Temple's bound for CH⁶⁺ as a diatomic

Nuclei 1,2, of charges 6, 1, are fixed on the z axis at 0 and 4. An electron in ℝ³, at distances r₁, r₂ from them, has H = −½Δ − 6/r₁ − 1/r₂ in atomic units. We enclose its ground energy E from a trial function's mean ⟨H⟩ and variance σ².

Bounds are rounded outwards (lower ones down, upper ones up), and gaps come from the printed numbers. Each basis's ⟨H⟩ and Eckart's numerator are rounded up, and ρ and Eckart's denominator down.

The point group is C∞v, and no two sites are equivalent. The distances, which the sums use unrounded, are
site | to 1 | to 2 | others' charge/distance, summed | ⟨H⟩ in its 1s orbital
1 | 0 | 4 | 0.250 | −18.3
2 | 4 | 0 | 1.50 | −2.00

The ground state has no node, so the group leaves it unchanged, and all trial functions below are invariant too. If ρ is at most the next level of that symmetry, then ⟨(H−E)(H−ρ)⟩ ≥ 0, so E ≥ ⟨H⟩ − σ²/(ρ − ⟨H⟩) once ⟨H⟩ < ρ. Birman–Schwinger with N Sturmian shells on each of the 2 sites and a bounded tail certifies these floors under the first three such levels:
N | lowest | second | third | time
2 | −20.1 | −5.56 | −5.56 | 30 ms
4 | −19.3 | −5.13 | −5.13 | 20 ms
6 | −18.9 | −4.96 | −4.94 | 20 ms
8 | −18.7 | −4.90 | −4.85 | 30 ms
12 | −18.5 | −4.85 | −4.78 | 70 ms
20 | −18.33 | −4.806 | −4.740 | 0.3 s
So take ρ = −4.81.

As a first trial function u, add up
2e^(−3r₁²) + 10e^(−15r₁²) + 8e^(−100r₁²).
With T = −½Δ and V = T − H, normalized u has ⟨T⟩ = 17.4, ⟨V⟩ = 35.4, ‖Tu‖² = 1106, 2⟨Tu,Vu⟩ = 2851 and ⟨V²⟩ = 2372. So ⟨H⟩ is in [−18.1, −18.0] and σ² = ‖Hu‖² − ⟨H⟩² ≈ 1106 − 2851 + 2372 − 325, from unrounded integrals, is at most 302, which gives E ≥ −18.1 − 302/13.19 ≥ −41.0.

Now give each site Gaussians with exponents 0.8×2.5ʲ, j = 0–31 for s, 1–10 for p, 1–6 for d and 2–4 for f, and keep their combinations of that symmetry; the interval integrals take 1.1 s. Temple uses the Ritz vector, and Lehmann's bound is Temple's maximized over the basis, which grows in j or in angular momentum, whichever gives the smaller σ². The split is the percentage of σ² within 0.02 of a site, from 0.02 to 0.2, and beyond 0.2 (uncertified).
basis | size | ⟨H⟩ | σ² ≤ | split | Temple | Lehmann | its gap/(−E)
s, j≤3 | 8 | −16.50 | 320 | 38/54/8 | −43.9 | −18.9 | 13%
s, j≤6 | 14 | −18.196 | 243 | 87/13/<1 | −36.35 | −18.83 | 3.5%
s, j≤10 | 22 | −18.249 | 48.9 | 99/1/<1 | −21.89 | −18.77 | 2.9%
s, j≤15 | 32 | −18.249 | 5.13 | 100/<1/<1 | −18.64 | −18.48 | 1.3%
s, j≤20 | 42 | −18.2499 | 0.526 | 99/<1/1 | −18.290 | −18.287 | 0.20%
s, j≤25 | 52 | −18.24997 | 0.0565 | 93/1/6 | −18.2542 | −18.2541 | 0.023%
s, j≤31 | 64 | −18.249970 | 0.00745 | 48/8/44 | −18.25053 | −18.25049 | 0.0028%
sp, j≤31 | 84 | −18.249977 | 0.00734 | 49/8/43 | −18.25053 | −18.25049 | 0.0028%
spd, j≤31 | 96 | −18.249977 | 0.00734 | 49/8/43 | −18.25053 | −18.25049 | 0.0028%
spdf, j≤31 | 102 | −18.249977 | 0.00734 | 49/8/43 | −18.25053 | −18.25049 | 0.0028%
In the last row Temple's bound is 0.00734/13.4 ≈ 0.00055 under ⟨H⟩, and beats the Sturmian floor −18.33.

Raising the top exponent from 745058 to 7.3×10⁷ divides σ² by 9.8 and lifts Temple's bound by 0.35, while the unrounded ⟨H⟩ moves by 3×10⁻⁷. In the row s, j≤3, Lehmann's vector cuts Temple's error, measured from −18.249977, 39-fold although only 13% of it is the wanted state; 86% is the last row's second Ritz state, at −4.74.

Leaving out some of the 102 functions moves the two unrounded bounds as follows:
left out | ⟨H⟩ rises by | Lehmann falls by
j>10 | 0.00024 | 0.50
exponents up to 2 | 0.020 | 0.0038
p | 6.8×10⁻⁶ | 1.3×10⁻⁶
d | 4.0×10⁻⁸ | 2.5×10⁻⁸
f | <10⁻⁸ | <10⁻⁸
those on {1} | 16 | no bound is left
those on {2} | <10⁻⁸ | <10⁻⁸

With ρ = −5.56 from N = 2, Temple's last gap would be 0.00058 in place of 0.00055. Lehmann's method with two levels under ρ = −4.74 gives E ≥ −762.08657, no gain. Its floor for the second level of this symmetry is no better than the Sturmian one, which, with the second Ritz value, puts that level in [−4.806, −4.740], which is [13.443, 13.511] above E. By Eckart's inequality, at most (⟨H⟩ − E)/(ρ − E) ≤ 0.00052/13.4 ≤ 3.9×10⁻⁵ of the last Ritz vector's squared norm lies outside the true state. Altogether −18.25049 ≤ E ≤ −18.249977.